Order of two Bloch levels at k = (1, 0, 0) in a body-centred orthorhombic lattice with space group Ibam

A particle in the infinite continuum has H = −∇² + V, with

V = −2.5 C₁ − 0.8 C₂ + 2 C₃
C₁ = cos x cos y
C₂ = cos 2y
C₃ = sin x sin 2y cos z

The coordinates are the phases bᵢ·r of the conventional cell's reciprocal basis, so ∇² = ∂x² + 1.5∂y² + 2∂z², with energies in units of ħ²b₁²/2m. Reciprocal vectors G = (h, j, l) have integer entries with h + j + l even, and |G|² = h² + 1.5j² + 2l².

At Bloch vector k = (1, 0, 0), sector A is even under (x, y, z) → (x, −y, z + π) and (x, y, −z), and odd under (−x, y, z + π). Sector B is even under (−x, y, z + π), (x, −y, z + π) and (x, y, −z). Bound their lowest levels, E_A and E_B, and Δ = E_B − E_A.

Bounds are rounded outwards (lower ones down, upper ones up). Percentages and bounds on Δ come from the printed numbers.

Term by term V ≥ −(2.5×1 + 0.8×1 + 2×1) = −5.3, and subdividing the cell proves V ≥ v = −3.31.

Sector A has symmetrized waves of kinetic energy 1, 4.5, 5.5, …, of which twelve are needed.

function | kinetic energy t | mean square
f₁ = sin x | 1 | 1/2
f₂ = cos x sin y cos z | 4.5 | 1/8
f₃ = sin 2x cos y | 5.5 | 1/4
f₄ = sin x cos 2y | 7 | 1/4
f₅ = sin 2y cos z | 8 | 1/4
f₆ = sin 3x | 9 | 1/2
f₇ = cos 2x sin 2y cos z | 12 | 1/8
f₈ = cos 3x sin y cos z | 12.5 | 1/8
f₉ = sin 3x cos 2y | 15 | 1/4
f₁₀ = cos x sin 3y cos z | 16.5 | 1/8
f₁₁ = sin 2x cos 3y | 17.5 | 1/4
f₁₂ = cos 3x sin 3y cos z | 24.5 | 1/8

C₁f₁ = (1/2) f₃
C₂f₁ = f₄
C₃f₁ = (1/2) f₅ − (1/2) f₇
Vf₁ = −1.25 f₃ − 0.8 f₄ + f₅ − f₇
C₁f₃ = (1/4) f₁ + (1/4) f₄ + (1/4) f₆ + (1/4) f₉
C₂f₃ = (1/2) f₃ + (1/2) f₁₁
C₃f₃ = (1/4) f₂ − (1/4) f₈ + (1/4) f₁₀ − (1/4) f₁₂
Vf₃ = −0.625 f₁ + 0.5 f₂ − 0.4 f₃ − 0.625 f₄ − 0.625 f₆ − 0.5 f₈ − 0.625 f₉ + 0.5 f₁₀ − 0.4 f₁₁ − 0.5 f₁₂

So f₁ has energy θ = 1, and squared couplings (after normalization) w₃ = 1.25²/2 = 0.78125, w₄ = 0.8²/2 = 0.32, w₅ = 1²/2 = 0.5 and w₇ = 1²/4 = 0.25. Orthogonal to f₁ and f₃, H ≥ t + v ≥ 4.5 − 3.31 = 1.19. So E = 0.505 is a lower bound if the Schur complement of H − E on f₁ and f₃ is nonnegative. Each other function lowers that by at most the product of its couplings over t + v − E, which leaves 1/2 × [[a, b], [b, c]], with
a = 0.495 − 0.32/3.185 − 0.5/4.185 − 0.25/8.185 ≥ 0.2445
c = 2.2975 − 0.0625/0.685 − 0.1953125/3.185 − 0.390625/5.185 − 0.0625/8.685 − 0.1953125/11.185 − 0.0625/12.685 − 0.08/13.685 − 0.0625/20.685 ≥ 2.0311
|b| = |−0.625 − 0.25/3.185| ≤ 0.7035
As a > 0 and ac ≥ b², E_A ≥ 0.505. From above, f₁ + u f₃ has energy (1 − 1.25 u + 2.55 u²)/(1 + 0.5 u²), and u = 0.29 gives E_A ≤ 0.818.

Sector B starts at t = 1, 1.5, 4.5, …, of which eight are needed.

function | t | mean square
g₁ = cos x | 1 | 1/2
g₂ = cos y | 1.5 | 1/2
g₃ = sin x sin y cos z | 4.5 | 1/8
g₄ = cos 2x cos y | 5.5 | 1/4
g₅ = cos x cos 2y | 7 | 1/4
g₆ = sin 2x sin 2y cos z | 12 | 1/8
g₇ = cos 3y | 13.5 | 1/2
g₈ = sin x sin 3y cos z | 16.5 | 1/8

C₁g₁ = (1/2) g₂ + (1/2) g₄
C₂g₁ = g₅
C₃g₁ = (1/2) g₆
Vg₁ = −1.25 g₂ − 1.25 g₄ − 0.8 g₅ + g₆
C₁g₂ = (1/2) g₁ + (1/2) g₅
C₂g₂ = (1/2) g₂ + (1/2) g₇
C₃g₂ = (1/2) g₃ + (1/2) g₈
Vg₂ = −1.25 g₁ − 0.4 g₂ + g₃ − 1.25 g₅ − 0.4 g₇ + g₈

Here θ = 1, and w₂ = 1.25² = 1.5625, w₄ = 1.25²/2 = 0.78125, w₅ = 0.8²/2 = 0.32 and w₆ = 1²/4 = 0.25. Keeping g₁ and g₂, with E = −0.68 below 4.5 − 3.31:
a = 1.68 − 0.78125/2.87 − 0.32/4.37 − 0.25/9.37 ≥ 1.307
c = 1.78 − 0.25/1.87 − 0.78125/4.37 − 0.16/10.87 − 0.25/13.87 ≥ 1.434
|b| = |−1.25 − 0.5/4.37| ≤ 1.365
As a > 0 and ac ≥ b², E_B ≥ −0.68. From above, g₁ + u g₂ has energy (1 − 2.5 u + 1.1 u²)/(1 + u²), and u = 0.96 gives E_B ≤ −0.20.

So far −1.498 ≤ Δ ≤ −0.705, which already puts B lower. Now let P project on a sector's n functions of least kinetic energy, listed above or not. Ritz's upper bound ignores the rest. Schur's lower bound keeps the couplings to them, but lowers V to −3.31 among them. Aronszajn's lowers W = V + 3.31 ≥ 0 to WP(PWP)⁻¹PW, and also bounds the second level, which Temple's inequality needs.

sector | n | Ritz (upper) | Schur | Aronszajn | Temple | (upper − best lower)/splitting | time
A | 1 | 1.00 | 0.33 | 0.42 | −8.75 | 51% | 4 ms
A | 3 | 0.82 | 0.50 | 0.54 | 0.39 | 25% | 3 ms
A | 7 | 0.668 | 0.635 | 0.636 | 0.586 | 2.8% | 3 ms
A | 16 | 0.6450 | 0.6436 | 0.6437 | 0.6377 | 0.12% | 3 ms
A | 37 | 0.6438489 | 0.6438408 | 0.6438409 | 0.6437654 | 0.00071% | 5 ms
B | 1 | 1.00 | −2.32 | −1.89 | no bound | 256% | 5 ms
B | 3 | −0.22 | −0.64 | −0.57 | −1.17 | 31% | 4 ms
B | 7 | −0.454 | −0.494 | −0.491 | −0.624 | 3.3% | 3 ms
B | 16 | −0.4832 | −0.4859 | −0.4857 | −0.5004 | 0.22% | 3 ms
B | 38 | −0.485402 | −0.485422 | −0.485422 | −0.485689 | 0.0018% | 5 ms

Hence −1.1292709 ≤ Δ ≤ −1.1292429, and B is lower. Among all the levels at this k (uncertified), E_A is band 2 and E_B is band 1.

First-order perturbation theory gives Δ = 0, missing the splitting. Second order gives 1 − 0.78125/4.5 − 0.32/6 − 0.5/7 − 0.25/11 ≈ 0.679 for A, which is provably too high, by about 3.1% of |Δ|. For B it gives 1 − 1.5625/0.5 − 0.78125/4.5 − 0.32/6 − 0.25/11 ≈ −2.375, which is provably too low, by about 167% of |Δ|.

Against E_B ≈ −0.48542 (from a more precise calculation), at n = 7 the Ritz value, −0.45409, is 0.03133 too high and the Schur bound, −0.49346, is 0.00804 too low. The omitted part of the state has mean kinetic energy 14 and mean potential −0.7 (uncertified), where the bound assumes −3.31. Giving every omitted function the least of their kinetic energies, 9.5, makes the Schur bound −0.51865, which multiplies its error by 4.1. Using the floor −5.3 instead makes the Schur bound −0.50268, which multiplies its error by 2.1.